Do 5fσ and 5gσ cross in BH⁵⁺?

An electron in ℝ³ has H = −½Δ − 5/r_A − 1/r_B in atomic units, with A and B fixed R apart. In ξ = (r_A+r_B)/R and η = (r_B−r_A)/R, the level 5fσ has axial angular momentum m = 0, one node in ξ and 3 nodes in η, and 5gσ has m = 0, no node in ξ and 4 nodes in η (the names are those of the united atom). Are their energies E(R) ever equal?

Bounds are rounded outwards (lower ones down, upper ones up). The column "apart by at least" and the percentage come from the printed bounds.

5fσ starts from charge 6's 5f as −18/25 − 0.009143R². 2sσ, 3pσ, 4dσ and 5fσ never cross, so at large R they end at −25/8 (n = 2 on A), −25/18 (n = 3 on A), −25/32 (n = 4 on A) and −1/2 (n = 5 on A), 5fσ with parabolic numbers n₁ = 1, n₂ = 3. There it is about −1/2 − 1/R − 3/R².
5gσ starts from charge 6's 5g as −18/25 − 0.004156R². 1sσ, 2pσ, 3dσ, 4fσ and 5gσ never cross, so at large R they end at −25/2 (n = 1 on A), −25/8 (n = 2 on A), −25/18 (n = 3 on A), −25/32 (n = 4 on A) and −1/2 (n = 1 on B) (in a tie B's state is lower, as it feels the larger neighbour), 5gσ with parabolic numbers n₁ = 0, n₂ = 0. There it is about −1/2 − 5/R.
These series put 5fσ lower at small R and 5gσ lower at large R.

With E = −2p²/R², 2r_Ar_B(H−E) is the sum of X = −∂(ξ²−1)∂ + p²(ξ²−1) − 6Rξ on ξ > 1 and Y = −∂(1−η²)∂ + p²(1−η²) − 4Rη on |η| < 1. 5fσ pairs X's second eigenvalue α with Y's fourth β, and 5gσ the lowest with the fifth. As α + β grows with p and vanishes at the level, a level is above a trial energy exactly when its α + β > 0 there. On Laguerre and Legendre series, X and Y are diagonal plus a sum of squares. Dropping the squares beyond a cut gives exact floors under α and β, and zeroing the coefficients beyond it gives ceilings.
At R = 3 and p = 1.9, 5fσ has α ≤ −15.8 and β ≤ 15.4, so α + β ≤ −0.4; 5gσ has α ≥ −22.0 and β ≥ 22.6, so α + β ≥ 0.6. So 5fσ < −2(1.9/3)² < 5gσ.
At R = 5 and p = 3.3, 5fσ has α ≥ −19.4 and β ≥ 21.6, so α + β ≥ 2.2; 5gσ has α ≤ −28.4 and β ≤ 27.8, so α + β ≤ −0.6. So 5gσ < −2(3.3/5)² < 5fσ.
Hence they cross between 3 and 5. At 5, cuts at N Laguerre and L Legendre terms give:
N | L | 5gσ | 5fσ | apart by at least | time
3 | 6 | [−1.51, −0.79] | [−0.84, −0.75] | overlap | 10 ms
3 | 8 | [−0.958, −0.903] | [−0.808, −0.781] | 0.095 | 10 ms
4 | 10 | [−0.912, −0.911] | [−0.789, −0.788] | 0.122 | 10 ms

Bisecting [3, 5], with cuts that enclose each level to 1/30 of their difference before rounding:
R | 5fσ | 5gσ | lower | N, L (each the larger of the two levels')
4 | [−0.8254, −0.8251] | [−0.8319, −0.8317] | 5gσ | 5, 10
3.5 | [−0.835, −0.833] | [−0.797, −0.796] | 5fσ | 4, 9
3.8 | [−0.831, −0.829] | [−0.817, −0.816] | 5fσ | 4, 10
3.9 | [−0.8277, −0.8276] | [−0.8241, −0.8239] | 5fσ | 5, 10
3.95 | [−0.8265, −0.8264] | [−0.8279, −0.8278] | 5gσ | 5, 11
3.92 | [−0.8273, −0.8271] | [−0.8256, −0.8255] | 5fσ | 5, 11
3.94 | [−0.82672, −0.82670] | [−0.82707, −0.82706] | 5gσ | 5, 11
3.93 | [−0.82696, −0.82695] | [−0.82630, −0.82629] | 5fσ | 5, 11
A crossing lies in [3.93, 3.94], a range of 0.25%. The product RE falls as R grows, by the virial theorem, so the energy there is between 3.94×(−0.82671)/3.93 ≥ −0.8289 and 3.93×(−0.82695)/3.94 ≤ −0.8248, using long cuts for 5fσ's floor at 3.94 and its ceiling at 3.93.

There, uncertified, 5fσ has kinetic energy 0.730, ⟨ξ⟩ = 1.69 and ⟨η⟩ = −0.39 in its eigenfunctions of X and Y, and 5gσ has 1.129, 1.62 and −0.20, so the slopes differ by 0.399/3.93 ≈ 0.10. Both have m = 0, yet the non-crossing rule fails, because α is a further conserved quantity: about −17.9 for 5fσ and −24.7 for 5gσ.

Since RE falls, on a stretch [x, y] the difference 5fσ − 5gσ is at least (y × 5fσ's floor at y − x × 5gσ's ceiling at x)/y:
on [7, 10], (7×0.97 − 10×0.63)/10 ≥ 0.0490;
on [5.5, 7], (5.5×0.94 − 7×0.71)/7 ≥ 0.0285;
on [5, 5.5], (5×0.91 − 5.5×0.77)/5.5 ≥ 0.0572.
That excludes a crossing from 5 to 10.